Raising a lower bound a few Pauli strings at a time: one O–O σ bond and two lone pairs of 1,2-dioxetane with its O3–O4 bond stretched to 1.80 Å

1,2-dioxetane (C₂H₄O₂, SMILES C1COO1, with its heavy atoms numbered from the left), with its O3–O4 bond stretched from 1.43 to 1.80 Å. We keep 6 electrons in 4 localized RHF/6-31G orbitals, and freeze the other 26. Filled in the mean field: 1 = sp(O3), 2 = p(O3), 3 = σ(O3–O4). Empty: 4 = σ*(O3–O4).

With 3 up and 3 down electrons there are 16 determinants, which fit in 4 qubits. Qubits 1 and 2 say which orbital has no up electron, as 00, 10, 01 or 11 for orbitals 1 to 4, and qubits 3 and 4 say which has no down electron. In Pauli strings, with rounded coefficients in millihartree and without its constant or any very small terms, H is defined as the average of this sum and its image under the exchange of qubits 1 ↔ 3 and 2 ↔ 4:
−108 X1 + 399 Z1 + 87 X2 + 379 Z2 + 16 X1X2 + 110 X1Z2 − 19 Y1Y2 + 86 Z1X2 + 78 Z1Z2 + 90 X1X3 − 5 X1Z3 + 12 Z1Z3 − 9 X1X4 − 109 X1Z4 + 7 Z1Z4 + 19 X2X4 − 12 X2Z4 + 87 Z2Z4 + 3 X1X2Z3 − 54 X1Z2X3 + 5 X1Z2Z3 − 40 X1X2X4 + 22 X1X2Z4 − 2 X1Z2X4 + 109 X1Z2Z4 + 12 Y1Y2X3 + 2 Z1X2X3 − 5 Z1Z2X3 − 3 Y1Y2Z3 + 19 Y1Y2X4 − 22 Y1Y2Z4 + 18 Z1Z2Z3 + 16 Z1X2X4 − 12 Z1X2Z4 − 8 Z1Z2X4 + 12 Z1Z2Z4 + 23 X1X2X3X4 + 13 X1X2X3Z4 − 24 Y1Y2X3X4 − 19 X1X2Z3X4 + 8 X1X2Z3Z4 + 91 X1Z2X3Z4 + 9 X1Z2Z3X4 + 5 X1Z2Z3Z4 + 23 Y1Y2Y3Y4 + 41 Y1Y2Z3X4 − 8 Y1Y2Z3Z4 + 19 Z1X2Z3X4 − 8 Z1X2Z3Z4 + 14 Z1Z2Z3Z4

E₀ is the lowest eigenvalue of this H. Its energy is linear in the moments, the expectation values of Pauli strings. As H is real, we can take the state to be real, so that strings with an odd number of Y's have moment zero. We also average the state over the exchange, so that a string and its image have the same moment. Minimizing ⟨H⟩ over all values of the moments that meet a chosen set of necessary conditions is a semidefinite program, and gives a lower bound (the moment or sum-of-squares hierarchy, or bootstrap).

The conditions that we impose are:
- Box bounds: every moment is within ±1.
- The square O†O has ⟨O†O⟩ ≥ 0 for every real combination O of the operators in a chosen basis, so that their moment matrix ⟨A†B⟩ is positive semidefinite. The basis can hold 1 and any string on one or two qubits, times i if it has an odd number of Y's. Products follow from X² = Y² = Z² = 1, XY = iZ, YZ = iX and ZX = iY. A moment enters the program when it first appears in H or in a condition, so a larger basis can bring new unknowns. So we test a candidate on the known part of its matrix, leaving out the operators whose products with it are new moments.

This H is small enough to diagonalize, so we do that first. To make a trial state, we take the main kets of the exact lowest state, and optimize and round their amplitudes. This trial state, which we don't normalize, gives an upper bound. Its kets give the qubits in order, with Z = 1 on 0 and Z = −1 on 1.
ψ = 100|1111⟩ − 33|0101⟩ + 5|0100⟩ + 5|0001⟩ − 4|0000⟩ + 2|1100⟩ + 2|0011⟩
Its energy is U ≈ −691.959, and its correlation energy, counted from its first ket, is 82. By the gap we mean U minus the lower bound, and by a gain or loss a rise or fall of the lower bound. We also use E₀ to judge our progress and decide when to stop.

We start with these operators in the basis:
Basis: 1, X1, Z1, X2, Z2, X3, Z3, X4, Z4
The bound is then −1592.

At each step we look for single operators or small groups that would rule out the current minimizer, and shortlist them, mainly by cheap estimates that use ψ. We try each candidate by solving again, and keep the one that raises the bound most per operator. Those that we show or work through are picked afterwards: the winner, and a sample that favours large gains and violations. Choices are made before rounding, and ties or very near ties are broken arbitrarily. Gains, losses and computed bounds follow from the rounded gaps, so a very small gain or loss shows as zero. Moments, matrix entries, weights and other diagnostics are each rounded from unrounded values, so they can disagree in the last digits, or show as zero when small. Numbers are computed in floating point unless they are called proved. Proved bounds are rounded outwards, and the windows between them come from the printed numbers, as do percentages. By the minimizer we mean the optimal moments, taken near their analytic centre if they aren't unique.

In tables, O combines the new operators, and perhaps some already in the basis, so that its square has a negative average at the minimizer.

Steps 1 and 2, showing only what we keep:
step | gap | add | O | ⟨O†O⟩ | in ψ | gain
1 | 900 | X1Z2 | Z3 + X1Z2 + 1 | −2.8 | 1.4 | 264
2 | 636 | Z1X2, X3X4 | X2 + Z1X2 + 0.8 X4 − 0.8 X3X4 | −5.2 | 1.8 | 154

The dual solution is a certificate: it writes ⟨H⟩ as the bound plus nonnegative terms, such as weighted squares. A term's slack is its value in ψ, so the slacks add up to the gap and show where the bound, or ψ, falls short. In a tight certificate, an operator's square can therefore have a large weight only if the operator nearly annihilates ψ. A certificate's split into squares isn't unique, so squares that we quote in different places can come from different splits.

Step 3. The gap is 482. We try 51 candidates, and show 12.
Terms with most slack, taking at most one from each block: the square of Z4 + 0.95 X1Z2 + 0.84 Z2 + 2.15 + … with weight 50 has 86; 41(1 + ⟨Y1Y2Z3X4⟩) has 41; 91(1 + ⟨X1Z2X3Z4⟩) has 37.
(a) The minimizer has ⟨Y1Y2X4⟩ = −1 (0.00 in ψ; coefficient 19 in ⟨H⟩, counting every term with this moment), ⟨Y1Y2Z3X4⟩ = −1 (0.00 in ψ; coefficient 41 in ⟨H⟩) and ⟨Z1⟩ = −0.92. For O = X2 + Z1X2 + Y3Y4,
⟨O†O⟩ = 3 + 2⟨Z1⟩ + 2⟨Y1Y2X4⟩ + 2⟨Y1Y2Z3X4⟩ = 3.00 − 1.84 − 2.00 − 2.00 = −2.84, against 1.4 in ψ.
Adding Y3Y4 would bring in the new moment ⟨Y1Y2X3Z4⟩, and constrain ⟨Y1Y2Z3X4⟩, ⟨Y1Y2Z4⟩, ⟨Y1Y2X4⟩, ⟨Y1Y2X3⟩ and ⟨Y1Y2Z3⟩, whose box-bound terms have slack 41 + 21 + 19 + 11 + 3 = 95. It gains 77.
(b) The minimizer has ⟨Z1X2X4⟩ = −0.30 (0.03 in ψ; coefficient 16 in ⟨H⟩), ⟨Z1X2Z4⟩ = −0.24 (0.03 in ψ; coefficient −12 in ⟨H⟩) and ⟨Z1Z2Z3⟩ = −1. For O = Z1X2 − 0.9 iY2Z3 + 0.3 X4 + 0.2 Z4,
⟨O†O⟩ = 1.94 + 1.8⟨Z1Z2Z3⟩ + 0.6⟨Z1X2X4⟩ + 0.4⟨Z1X2Z4⟩ = 1.940 − 1.800 − 0.180 − 0.096 = −0.136, against 0.18 in ψ.
Adding iY2Z3 would bring in the new moments ⟨Y1Y4⟩ and ⟨Y1X2Y4⟩. It gains 4.
Gains from other candidates: iY1 → 63; iY3 → 70; iX1Y2 → 6; Y1Y2 → 70; Y1Y2, Z1Z2 and Z3Z4 → 150; Y1Y2, Y3Y4 and Z3X4 → 140; iY1Z2 → 56; X1Z3 → 51; iY1Z3 → 16; Z3Z4 → 44.
We keep Y3Y4. The new certificate has Y3Y4 in the square of Z1X2 + 0.83 Y3Y4 + 0.46 X2 − 0.74 + …, with weight 25, and its cross terms with Y3Y4 supply all of the coefficient 19 of ⟨Y1Y2X4⟩ in ⟨H⟩.

Step 4. The gap is 405. We try 50 candidates, and show 10.
(a) The minimizer has ⟨X1Z2Z3X4⟩ = −1 (0.01 in ψ; coefficient 9 in ⟨H⟩), ⟨Y1Y2X3Z4⟩ = −0.61 (0.09 in ψ; coefficient 0 in ⟨H⟩), ⟨Y1Y2Z3X4⟩ = −0.65 (0.00 in ψ; coefficient 41 in ⟨H⟩), ⟨Y1Y2⟩ = 0.26, ⟨Z1X2⟩ = −0.08 and ⟨X1Z2X3Z4⟩ = −1. For O = X3Z4 + 0.8 X1Z2 + 0.8 Z1X2 + 0.7 Y3Y4,
⟨O†O⟩ = 2.77 + 1.6⟨X1Z2X3Z4⟩ + 1.6⟨X1Z2Z3X4⟩ + 1.4⟨Z1X2⟩ + 1.28⟨Y1Y2⟩ + 1.12⟨Y1Y2X3Z4⟩ + 1.12⟨Y1Y2Z3X4⟩ = 2.77 (diagonal) − 4.39 (cross terms) = −1.62, against 1.9 in ψ.
Adding X3Z4 would constrain ⟨X1Z2X3Z4⟩ and ⟨X1Z2Z3X4⟩, whose box-bound terms have slack 37 + 9 = 46. It gains 56.
(b) The minimizer has ⟨X1X3⟩ = −0.94 (−0.59 in ψ; coefficient 90 in ⟨H⟩) and ⟨Z1⟩ = −0.91 (−0.79 in ψ). For O = X3 + 0.7 X1 − 0.7 iY3,
⟨O†O⟩ = 1.98 + 1.4⟨X1X3⟩ + 1.4⟨Z1⟩ = 1.98 − 1.32 − 1.27 = −0.61, against 0.043 in ψ.
Adding iY3 gains 64.
Gains from other candidates: iY1 → 57; iZ1Y2 → 7; Z1Z2 → 59; iX1Y3 → 38; Z1X3 → 41; Z1Z3 → 17; Z2Z3 → 29; Z3Z4 → 51.
We keep iY3. To see why iY3 and X3 go together, note that iY3|1111⟩ = X3|1111⟩. So this ket of ψ is annihilated by iY3 − X3. Its square averages to 0.42 in ψ, against 1.0 for iY3 alone. The new certificate has iY3 in the square of X3 − 0.77 iY3 − 0.6 Z2 + 0.36 Z3 + …, with weight 100, and its cross terms with iY3 supply −56 of the coefficient −108 of ⟨X1⟩ in ⟨H⟩.

Step 5. The gap is 341. We try 50 candidates, and show 9.
Terms with most slack: the square of Z2 + 0.98 Z4 + 0.9 X1Z2 + 1.75 + … with weight 31 has 61; 91(1 + ⟨X1Z2X3Z4⟩) has 37; 14(1 + ⟨Z1Z2Z3Z4⟩) has 28.
(a) The minimizer has ⟨X1X2Z3Z4⟩ = −1 (0.03 in ψ; coefficient 8 in ⟨H⟩), ⟨Z1Z2X4⟩ = 1 (0.03 in ψ; coefficient −8 in ⟨H⟩), ⟨X1⟩ = 0.14 and ⟨Z1Z2Z4⟩ = −1. For O = Z1Z2 − 0.6 X4 + 0.6 Z4 + 0.6 X3X4,
⟨O†O⟩ = 2.08 − 1.2⟨Z1Z2X4⟩ + 1.2⟨Z1Z2Z4⟩ + 1.2⟨X1X2Z3Z4⟩ − 0.72⟨X1⟩ = 2.08 − 1.20 − 1.20 − 1.20 − 0.10 = −1.62, against 1.1 in ψ.
Adding Z1Z2 would constrain ⟨X1X2Z3Z4⟩, ⟨Y1Y2Z3Z4⟩, ⟨Z1Z2X4⟩, ⟨Z1Z2X3⟩ and ⟨Z1Z2Z4⟩, whose box-bound terms have slack 8 + 8 + 8 + 5 + 2 = 31. It gains 62.
(b) The minimizer has ⟨Z1X2Z3Z4⟩ = 1 (0.03 in ψ; coefficient −8 in ⟨H⟩) and ⟨Z1⟩ = −0.72. For O = Z3Z4 − 0.9 X2 − 0.9 Z1X2,
⟨O†O⟩ = 2.62 − 1.8⟨Z1Z2X4⟩ − 1.8⟨Z1X2Z3Z4⟩ + 1.62⟨Z1⟩ = 2.62 − 1.80 − 1.80 − 1.17 = −2.15, against 1.2 in ψ.
Adding Z3Z4 would constrain ⟨Z1Z2X4⟩, ⟨Z1X2Z3Z4⟩, ⟨Z1Z2X3⟩, ⟨X1Z2Z3Z4⟩ and ⟨Z1Z2Z4⟩, whose box-bound terms have slack 8 + 8 + 5 + 5 + 2 = 28. It gains 58.
Gains from other candidates: X1X2 → 48; Y1Y2, Z1Z2 and Z3Z4 → 138; iZ1Y2 → 10; X1X4 → 17; Z1Z4 → 17; iX3Y4 → 14; X3Z4 → 54.
We keep Z1Z2. Note that Z1Z2|1111⟩ = −Z1|1111⟩. So this ket of ψ is annihilated by Z1Z2 + Z1. Its square averages to 0.016 in ψ, against 1.0 for Z1Z2 alone. The new certificate has Z1Z2 in the square of Z2 + 0.9 Z1Z2 + 0.9 Z1 + 1.77 + …, with weight 16.

Step 6. The gap is 279.2. We try 50 candidates, and show 10.
(a) The minimizer has ⟨X1Z2Z3X4⟩ = −1 (0.01 in ψ; coefficient 9 in ⟨H⟩), ⟨X1Z2Z3Z4⟩ = −1 (0.00 in ψ; coefficient 5 in ⟨H⟩), ⟨Y1Y2Z3X4⟩ = −0.72 (0.00 in ψ; coefficient 41 in ⟨H⟩), ⟨Z1X2⟩ = −0.31 and ⟨Y1Y2Z3Z4⟩ = −0.24. For O = X3Z4 + 0.8 Z1X2 + 0.7 Z1Z2 + 0.6 Y3Y4,
⟨O†O⟩ = 2.49 + 1.6⟨X1Z2Z3X4⟩ + 1.4⟨X1Z2Z3Z4⟩ + 1.2⟨Z1X2⟩ + 0.96⟨Y1Y2Z3X4⟩ + 0.84⟨Y1Y2Z3Z4⟩ = 2.49 − 1.60 − 1.40 − 0.37 − 0.69 − 0.20 = −1.77, against 2.4 in ψ.
Adding X3Z4 would constrain ⟨X1Z2X3Z4⟩, ⟨X1Z2Z3X4⟩ and ⟨X1Z2Z3Z4⟩, whose box-bound terms have slack 37 + 9 + 5 = 51. It gains 84.2.
(b) The minimizer has ⟨Z1X2Z3Z4⟩ = 1 (0.03 in ψ; coefficient −8 in ⟨H⟩), ⟨Z1Z2X4⟩ = 0.53 (0.03 in ψ; coefficient −8 in ⟨H⟩) and ⟨Z1⟩ = −0.74. For O = Z3X4 − 0.9 Z1Z2 + 0.8 X4,
⟨O†O⟩ = 2.45 − 1.8⟨Z1X2Z3Z4⟩ + 1.6⟨Z1⟩ − 1.44⟨Z1Z2X4⟩ = 2.45 − 1.80 − 1.18 − 0.76 = −1.29, against 1.1 in ψ.
Adding Z3X4 would constrain ⟨Z1X2Z3X4⟩, ⟨X1Z2Z3X4⟩ and ⟨Z1X2Z3Z4⟩, whose box-bound terms have slack 20 + 9 + 8 = 37. It gains 36.3.
Gains from other candidates: X1X2 → 47.7; iY1Z2 → 29.3; X1X3 → 8.7; iX1Y3 → 1.6; X1Z3 → 14.3; iY1X3 → 4.7; X1Z4 → 19.9; iY2X4 → 1.1.
We keep X3Z4. Note that X3Z4|1111⟩ = −iY3|1111⟩. So this ket of ψ is annihilated by X3Z4 + iY3. Its square averages to 0.40 in ψ, against 1.0 for X3Z4 alone. The new certificate has X3Z4 in the square of X3Z4 + 0.96 X1Z2 + 0.83 iY3 + 1.05 + …, with weight 47, and its cross terms with X3Z4 supply all of the coefficient 91 of ⟨X1Z2X3Z4⟩ in ⟨H⟩.

Step 7. The gap is 195.0. We try 50 candidates, and show 9.
Terms with most slack: the square of Z1X2 + 0.99 X2 − 0.61 Z2 − 0.59 + … with weight 35 has 48; 14(1 + ⟨Z1Z2Z3Z4⟩) has 28; 24(1 − ⟨Y1Y2X3X4⟩) has 22.
(a) The minimizer has ⟨X1X2X3X4⟩ = −1 (−0.07 in ψ; coefficient 23 in ⟨H⟩), ⟨X1X2X4⟩ = 0.68 (0.00 in ψ; coefficient −40 in ⟨H⟩), ⟨X1⟩ = 0.06 and ⟨X2X4⟩ = −0.19. For O = X1X2 + X3X4 − 0.6 X2 − 0.6 X4,
⟨O†O⟩ = 2.72 + 2⟨X1X2X3X4⟩ − 2.4⟨X1⟩ − 2.4⟨X1X2X4⟩ + 0.72⟨X2X4⟩ = 2.72 − 2.00 − 0.14 − 1.63 − 0.14 = −1.19, against 2.6 in ψ.
Adding X1X2 would constrain ⟨Y1Y2X3X4⟩ and ⟨X1X2X3X4⟩, whose box-bound terms have slack 22 + 21 = 43. It gains 38.9.
(b) The minimizer has ⟨Z1X2Z3Z4⟩ = 1 (0.03 in ψ; coefficient −8 in ⟨H⟩), ⟨Z1⟩ = −0.72 and ⟨Z1Z2X4⟩ = 0.38. For O = Z3X4 − 0.9 Z1Z2 + 0.7 X4,
⟨O†O⟩ = 2.3 − 1.8⟨Z1X2Z3Z4⟩ + 1.4⟨Z1⟩ − 1.26⟨Z1Z2X4⟩ = 2.30 − 1.80 − 1.01 − 0.48 = −0.99, against 1.1 in ψ.
Adding Z3X4 would constrain ⟨Z1X2Z3X4⟩ and ⟨Z1X2Z3Z4⟩, whose box-bound terms have slack 20 + 8 = 28. It gains 22.3.
Gains from other candidates: X1X2, X2X3 and iY3X4 → 73.3; Z1X3 → 4.2; iY1Z4 → 3.0; Z1X4 → 3.7; X2Z4 → 8.5; iY2X4 → 2.3; Z3Z4 → 23.8.
We keep X1X2.

Step 8. The gap is 156.1. We try 50 candidates, and show 9.
(a) The minimizer has ⟨Z1X2Z3Z4⟩ = 1 (0.03 in ψ; coefficient −8 in ⟨H⟩), ⟨Z1Z2X4⟩ = 0.41 (0.03 in ψ; coefficient −8 in ⟨H⟩) and ⟨Z1⟩ = −0.76. For O = Z3X4 − 0.9 Z1Z2 + 0.8 X4,
⟨O†O⟩ = 2.45 − 1.8⟨Z1X2Z3Z4⟩ + 1.6⟨Z1⟩ − 1.44⟨Z1Z2X4⟩ = 2.45 − 1.80 − 1.22 − 0.59 = −1.16, against 1.1 in ψ.
Adding Z3X4 would constrain ⟨Z1X2Z3X4⟩ and ⟨Z1X2Z3Z4⟩, whose box-bound terms have slack 20 + 8 = 28. It gains 20.8.
(b) The minimizer has ⟨X1X2X3X4⟩ = −0.92 (−0.07 in ψ; coefficient 23 in ⟨H⟩). For O = X3X4 + 0.8 X1X2 − 0.6 iY3X4,
⟨O†O⟩ = 2 + 1.6⟨X1X2X3X4⟩ + 1.2⟨Z1⟩ = 2.00 − 1.47 − 0.91 = −0.38, against 0.94 in ψ.
Adding iY3X4 gains 26.5.
Gains from other candidates: iX1Y2 → 11.2; Z1X3 → 2.6; Z1Z3, Z2X4 and Z2Z4 → 46.7; iX2Y3 → 1.1; iX3Y4 → 23.8; iY3Z4 → 6.7; Z3Z4 → 26.4.
We keep iY3X4. Note that iY3X4|1111⟩ = −Y3Y4|1111⟩. So this ket of ψ is annihilated by iY3X4 + Y3Y4. Its square averages to 0.016 in ψ, against 1.0 for iY3X4 alone. The new certificate has iY3X4 in the square of iY3X4 + 0.68 Y3Y4 + 0.64 Z1X2 − 0.42 X3 + …, with weight 34, and its cross terms with iY3X4 supply 29 of the coefficient 86 of ⟨Z1X2⟩ in ⟨H⟩.

Step 9. The gap is 129.6. We try 50 candidates, and show 9.
Terms with most slack: the square of iY3X4 + 0.71 Z1X2 + 0.71 Y3Y4 − 0.77 + … with weight 26 has 28; 14(1 + ⟨Z1Z2Z3Z4⟩) has 28.
(a) The minimizer has ⟨Z1X2Z3Z4⟩ = 1 (0.03 in ψ; coefficient −8 in ⟨H⟩), ⟨Z1X2Z3X4⟩ = −1 (0.03 in ψ; coefficient 19 in ⟨H⟩), ⟨Z1⟩ = −0.78, ⟨Z1X2X4⟩ = 0.13 and ⟨Z1Z2X4⟩ = 0.31. For O = Z3X4 − 0.7 Z1Z2 + 0.6 X4 + 0.6 Z1X2,
⟨O†O⟩ = 2.21 − 1.4⟨Z1X2Z3Z4⟩ + 1.2⟨Z1⟩ + 1.2⟨Z1X2Z3X4⟩ − 0.84⟨Z1Z2X4⟩ + 0.72⟨Z1X2X4⟩ = 2.21 − 1.40 − 0.94 − 1.20 − 0.26 + 0.09 = −1.50, against 1.3 in ψ.
Adding Z3X4 would constrain ⟨Z1X2Z3X4⟩ and ⟨Z1X2Z3Z4⟩, whose box-bound terms have slack 20 + 8 = 28. It gains 20.9.
(b) The minimizer has ⟨Z1Z2Z3Z4⟩ = −1 (0.99 in ψ), ⟨Z2⟩ = −0.71 and ⟨Z1Z2Z3⟩ = −0.83. For O = Z1Z3 + Z2Z4 + 0.9 Z2,
⟨O†O⟩ = 2.81 + 2⟨Z1Z2Z3Z4⟩ + 1.8⟨Z1Z2Z3⟩ + 1.8⟨Z2⟩ = 2.81 − 2.00 − 1.49 − 1.28 = −1.96, against 1.2 in ψ.
Adding Z1Z3 and Z2Z4 would constrain ⟨Z1Z2Z3Z4⟩, whose box-bound term has slack 28. They gain 34.2, and separately they gain 2.4 and 11.8.
Gains from other candidates: iY1X2 → 1.7; Y1Y2 → 16.7; iX1Y3 → 1.4; iX1Y4 → 2.2; X2X3 → 7.9; X2X4 → 9.3; Z3Z4 → 20.6.
We keep Z3X4. Note that Z3X4|1111⟩ = −X4|1111⟩. So this ket of ψ is annihilated by Z3X4 + X4. Its square averages to 0.42 in ψ, against 1.0 for Z3X4 alone. The new certificate has Z3X4 in the square of Y3Y4 + 0.94 iY3X4 + 0.84 Z1X2 + 0.53 Z3X4 − 0.35 Z1Z2 + …, with weight 21, and its cross terms with Z3X4 supply all of the coefficient −8 of ⟨Z1X2Z3Z4⟩ in ⟨H⟩.

Step 10. The gap is 108.7. We try 49 candidates, and show 10.
The off-diagonal moments that lower the minimizer's energy most, relative to ψ, are ⟨Y1Y2Y3Y4⟩ = −1 (−0.07 in ψ; coefficient 23 in ⟨H⟩), ⟨X1Z2X3Z4⟩ = −0.81 (−0.59 in ψ; coefficient 91 in ⟨H⟩) and ⟨Y1Y2Z3X4⟩ = −0.45 (0.00 in ψ; coefficient 41 in ⟨H⟩).
add | O | ⟨O†O⟩ | in ψ | gain
Y1Y2 | Y1Y2 + Y3Y4 + 0.7 Z1X2 + 0.7 Z3X4 | −1.1 | 2.9 | 20.6
X1Z3 | X1Z2 − 0.7 X1Z3 + 0.7 X3Z4 | −0.18 | 0.034 | 3.3
Z1Z3, Z2Z4 | Z1Z3 + Z2Z4 + 0.9 Z2 | −2.1 | 1.2 | 34.2
X1X4 | X1X2 + X1X4 + 0.8 X3X4 | −0.82 | 1.6 | 21.0
iY1Z4 | X1 + 0.7 X1Z2 + 0.6 X3 + 0.6 iY1Z4 + 0.5 X3Z4 | −0.20 | 0.15 | 4.8
iY2Z3 | X2 + 0.8 X4 + 0.6 iY2Z3 | −0.31 | 1.1 | 1.4
iX2Y4 | Z4 + 0.8 iX2Y4 − 0.6 Z1 | −0.31 | 1.1 | 4.5
iY2X4 | Z2 + 0.8 iY2X4 − 0.6 Z3 | −0.31 | 1.1 | 1.6
Z2Z4 | Z2 + Z4 + Z2Z4 + 1 | −1.5 | 0.02 | 11.5
Z3Z4 | Z1Z2 + Z3Z4 + 0.9 Z1 | −2.1 | 1.2 | 12.4
We keep X1X4.

Step 11. The gap is 87.7. We try 48 candidates, and show 8.
Terms with most slack: 14(1 + ⟨Z1Z2Z3Z4⟩) has 28; 23(1 + ⟨Y1Y2Y3Y4⟩) has 21; the square of Y3Y4 + 0.86 Z1X2 + 0.74 iY3X4 − 0.73 + … with weight 22 has 21.
add | O | ⟨O†O⟩ | in ψ | gain
Y1Y2 | Y1Y2 + Y3Y4 + 0.6 Z1X2 + 0.6 Z3X4 | −1.0 | 2.6 | 23.1
iY1X3 | Z1 − 0.7 Z4 − 0.5 Z2 + 0.5 iY1X3 | −0.051 | 0.17 | 0.9
Z1Z3 | Z1Z3 + 0.7 Z2 + 0.7 Z4 | −0.21 | 0.17 | 2.0
Z1Z3, Z2Z4 | Z1Z3 + Z2Z4 + 0.7 Z2 + 0.7 Z4 | −3.1 | 0.38 | 29.9
X1Z4, Z2X3 | Z2X3 + 0.9 X3Z4 + 0.8 X1Z2 + 0.8 X1Z4 + 0.7 iY3 | −2.1 | 0.91 | 15.1
Z1Z4 | Z3 + 0.7 Z1Z2 + 0.7 Z1Z4 | −0.21 | 0.17 | 2.5
Z2Z3 | Z2Z3 + 0.9 Z1 − 0.9 Z4 − 0.6 | −0.16 | 0.17 | 1.7
Z3Z4 | Z1Z2 + Z3Z4 + 0.9 Z1 | −1.8 | 1.2 | 10.7
We keep Y1Y2.

Step 12. The gap is 64.6. We try 47 candidates, and show 8.
Off the diagonal, the energy is lowered most by ⟨Y1Y2Z3X4⟩ = −0.49 (0.00 in ψ; coefficient 41 in ⟨H⟩), ⟨X1Z2X3Z4⟩ = −0.78 (−0.59 in ψ; coefficient 91 in ⟨H⟩) and ⟨X1⟩ = 0.11 (0.00 in ψ; coefficient −108 in ⟨H⟩).
add | O | ⟨O†O⟩ | in ψ | gain
iY4 | Y3Y4 − 0.9 X4 + 0.7 Y1Y2 + 0.7 iY3X4 − 0.6 X2 + 0.6 iY4 | −0.080 | 1.0 | 1.3
iY1Z2 | X1Z2 − 0.7 iY1Z2 + 0.7 X3Z4 | −0.23 | 0.043 | 12.1
Z1Z3 | Z1Z3 + 0.7 Z2 + 0.7 Z4 | −0.27 | 0.17 | 2.7
Z1Z3, Z2Z4 | Z1Z3 + Z2Z4 + 0.9 Z2 | −2.0 | 1.2 | 28.4
Z1Z3, Z2Z4, Z3Z4 | Z1Z2 − Z1Z3 − Z2Z4 + Z3Z4 | −5.7 | 1.6 | 29.2
X1Z4, Z2X3 | Z2X3 + 0.9 X3Z4 + 0.8 iY3 + 0.8 X1Z2 + 0.8 X1Z4 | −1.7 | 0.75 | 11.5
iY3Z4 | X3Z4 + 0.7 X1Z2 − 0.7 iY3Z4 | −0.23 | 0.043 | 12.0
Z3Z4 | Z1Z2 + Z3Z4 + 0.9 Z1 | −2.0 | 1.2 | 12.8
We keep Z1Z3 and Z2Z4. The new certificate has Z1Z3 in the square of X3 + 0.86 Z2Z4 − 0.74 iY3 + 0.37 Z1Z3 + …, with weight 22.

If a square averages to −v at the minimizer, forcing it up to zero should raise the bound by about kv²/2, where k is its stiffness. A new operator often gains more than that, since it allows other squares too. One extra solve gives the stiffness of every square: 1/k = gᵀ(∇²Φ)⁻¹g, where g is the gradient of that average with respect to the independent moments, and Φ = −μ Σ log det is the interior-point solver's barrier, summed over the blocks and scalar inequalities, at the central path's point with μ = gap/200. These estimates can be a poor guide, so we leave them out at steps where box bounds account for much of the gap.

Step 13. The gap is 36.2. We try 46 candidates, and show 7.
Off the diagonal, the energy is lowered most by ⟨X1Z2Z4⟩ = −0.18 (0.00 in ψ; coefficient 109 in ⟨H⟩), ⟨Y1Y2Z3X4⟩ = −0.43 (0.00 in ψ; coefficient 41 in ⟨H⟩) and ⟨X1Z4⟩ = 0.13 (0.00 in ψ; coefficient −109 in ⟨H⟩).
add | lowest eigenvector of the enlarged matrix | eigenvalue −v | eigenvector's square in ψ | k | kv²/2 | gain
iY1Z2 | 0.7 X1Z2 + 0.5 X3Z4 − 0.4 iY1Z2 − 0.2 Z2Z4 + … | −0.14 | 0.016 | 900 | 8.8 | 10.4
iZ1Y2 | 0.5 iZ1Y2 − 0.4 Z1X2 − 0.4 Y3Y4 − 0.4 X1X4 + … | −0.23 | 0.16 | 71 | 1.9 | 3.8
X1X3 | 0.5 Z2Z4 + 0.5 X1X3 − 0.4 X3Z4 − 0.4 X1Z2 + … | −0.21 | 0.032 | 460 | 10 | 10.3
Z1X4 | 0.5 X4 − 0.5 Y1Y2 + 0.4 Z1X4 − 0.3 X1X2 + … | −0.13 | 0.24 | 47 | 0.4 | 0.9
X2Z3 | 0.6 Y3Y4 − 0.5 X2Z3 − 0.4 X2 + 0.4 iY3X4 + … | −0.16 | 0.13 | 43 | 0.6 | 1.5
X2Z4 | 0.5 X3X4 − 0.5 X2Z4 − 0.4 iY3X4 − 0.4 X2 + … | −0.23 | 0.11 | 110 | 2.9 | 3.9
iX3Y4 | 0.6 Y3Y4 + 0.5 iX3Y4 + 0.3 Y1Y2 + 0.3 iY3X4 + … | −0.15 | 0.24 | 390 | 4.4 | 11.6
We keep iX3Y4. The new certificate has iX3Y4 in the square of X3X4 − 0.98 iY3X4 − 0.96 Y3Y4 − 0.89 iX3Y4 + …, with weight 43.

Step 14. The gap is 24.57. We try 46 candidates, and show 8.
Off the diagonal, the energy is lowered most by ⟨Z1X2Z3X4⟩ = −0.69 (0.03 in ψ; coefficient 19 in ⟨H⟩), ⟨X1Z2Z4⟩ = −0.11 (0.00 in ψ; coefficient 109 in ⟨H⟩), ⟨X1Z4⟩ = 0.08 (0.00 in ψ; coefficient −109 in ⟨H⟩) and ⟨X1Z2X3Z4⟩ = −0.68 (−0.59 in ψ; coefficient 91 in ⟨H⟩).
add | eigenvector | −v | in ψ | k | kv²/2 | gain
iY4, X2X3, Z2X4 | 0.5 X4 − 0.3 X1X2 + 0.3 Z2X4 − 0.3 iY4 + … | −0.33 | 0.15 | 140 | 7.6 | 9.94
iY1Z2, X1Z3 | 0.6 X1Z2 − 0.4 iY1Z2 + 0.4 X3Z4 − 0.3 X1Z3 + … | −0.14 | 0.034 | 410 | 4.0 | 6.20
iZ1Y2 | 0.6 Z1X2 − 0.5 iZ1Y2 + 0.4 Z3X4 + 0.3 X3X4 + … | −0.23 | 0.19 | 170 | 4.5 | 3.92
X1X3 | 0.5 X1X3 + 0.4 Z2Z4 − 0.4 X3Z4 + 0.3 + … | −0.14 | 0.012 | 570 | 5.6 | 5.26
Y1Y3 | 0.6 Z1Z3 − 0.3 Y1Y3 + 0.3 Z1 + 0.3 Z3 + … | −0.019 | 0.023 | 1100 | 0.20 | 0.24
X2Z4 | 0.5 X2Z4 + 0.4 X2 − 0.3 X1X4 − 0.3 Z3X4 + … | −0.23 | 0.14 | 190 | 5.0 | 4.83
Z2X4 | 0.5 Z2X4 + 0.4 X4 − 0.3 Z1 − 0.3 Z1X2 + … | −0.22 | 0.15 | 70 | 1.7 | 5.73
iZ3Y4 | 0.6 Z3X4 − 0.5 iZ3Y4 + 0.4 Z1X2 + 0.2 X1X2 + … | −0.21 | 0.23 | 120 | 2.6 | 5.23
We keep Z2X4.

Steps 15 and 16, showing only what we keep:
step | gap | add | O | ⟨O†O⟩ | in ψ | gain
15 | 18.84 | X1X3 | X1X3 + 0.9 Z2Z4 − 0.8 Z1Z2 + 0.7 Z4 + 0.6 Z3 + 1.4 | −0.33 | 0.050 | 5.57
16 | 13.27 | X2X4, iX2Y4 | X2X4 + 0.8 Z1Z3 − 0.8 iX2Y4 − 0.6 | −0.31 | 0.11 | 5.86

With 19 operators added, the bound is −699.37 and the gap is 7.41. We stop here to keep the program small.

Putting every allowed operator into the basis would leave a gap of 0.247.

To see which of the first 15 choices still matter, we take each out of the final basis in turn:
operators | gain when added | loss if removed now
X1Z2 | 264 | 16.35
Z1X2, X3X4 | 154 | 41.0
Y3Y4 | 77 | 51.3
iY3 | 64 | 15.16
Z1Z2 | 62 | 28.2
X3Z4 | 84.2 | 14.42
X1X2 | 38.9 | 1.81
iY3X4 | 26.5 | 8.73
Z3X4 | 20.9 | 1.77
X1X4 | 21.0 | 1.92
Y1Y2 | 23.1 | 21.33
Z1Z3, Z2Z4 | 28.4 | 40.8
iX3Y4 | 11.6 | 12.14
Z2X4 | 5.73 | 2.05
X1X3 | 5.57 | 8.64

A cheaper search takes the candidate with the highest score per operator at each step, without trying the others. Let −v be the lowest eigenvalue that the candidate's block would have at the minimizer, and s the average in ψ of that eigenvector's square. From the same start, each score picks up to 14 operators, and stops sooner if it finds no candidate that fits. These are its picks, and the gap after each:
By the violation v: X1Z3 → 823; X2X4 → 735; Z2Z4 → 566; Y1Y2 → 510; X2Z4 → 463; Z1Z3 → 407; X1X3 → 337; Z3X4 → 269.7; X1Z2 → 179.2; Z3Z4 → 145.9; X1Z4 → 98.9; Y3Y4 → 80.8; iX1Y3 and iX2Y4 → 39.4.
By the relative violation v/(v + s): Z2Z4 → 720; Z1Z3 → 674; Y1Y3 → 634; X1Z4 → 490; iY1Z4 → 453; Z2X3 → 415; X1X3 → 405; iZ2Y3 → 403; iY2 → 362; Z1X4 → 323; Z2Z3 → 295.0; Z3X4 → 279.2; Z1Z2 → 275.5; iZ3Y4 → 245.5.
By their product v²/(v + s): X1Z4 → 687; Z2Z3 → 627; X2Z3 → 581; X1X4 → 526; Y3Y4 → 455; Z1X4 → 434; Z2Z4 → 354; Z1Z3 → 326; X1X3 → 233.4; Z1Z2 → 181.8; X2X4 → 147.0; Z1X2 → 102.8; X2Z4 → 90.1; iX3Y4 → 69.6.
The search above left 36.2 after 14 operators.

The sum-of-squares certificate for the conditions that we chose, rounded to rational numbers and verified in exact arithmetic, proves E₀ ≥ −699.37. These are some of its main squares:
weight | operator | slack
74 | iY3 − 0.7 X3 + 0.61 X3Z4 + 0.62 + … | 1.0
71 | Y3Y4 + 0.91 iX3Y4 + 0.63 iY3X4 − 0.51 X3X4 + … | 4.1
23 | Z2Z4 + 0.78 Z4 + 0.65 Z2 + 1.28 + … | 1.2
10 | X1X3 + 0.66 Z3 + 0.48 Z3X4 + 1.9 + … | 0.6
4.9 | X3X4 − 0.76 iY3X4 − 0.61 X4 + 0.6 Z2 + … | 0.3
3.7 | X2X4 − 0.98 iX2Y4 − 0.63 X1Z2 − 0.62 X1 + … | 0.2

With the trial state, we have proved −699.37 ≤ E₀ ≤ −691.95, a window of 7.42, or 9.0% of ψ's correlation energy. Our earlier diagonalization gave E₀ ≈ −692.21, so the lower bound is off by 7.16 and the upper by 0.26.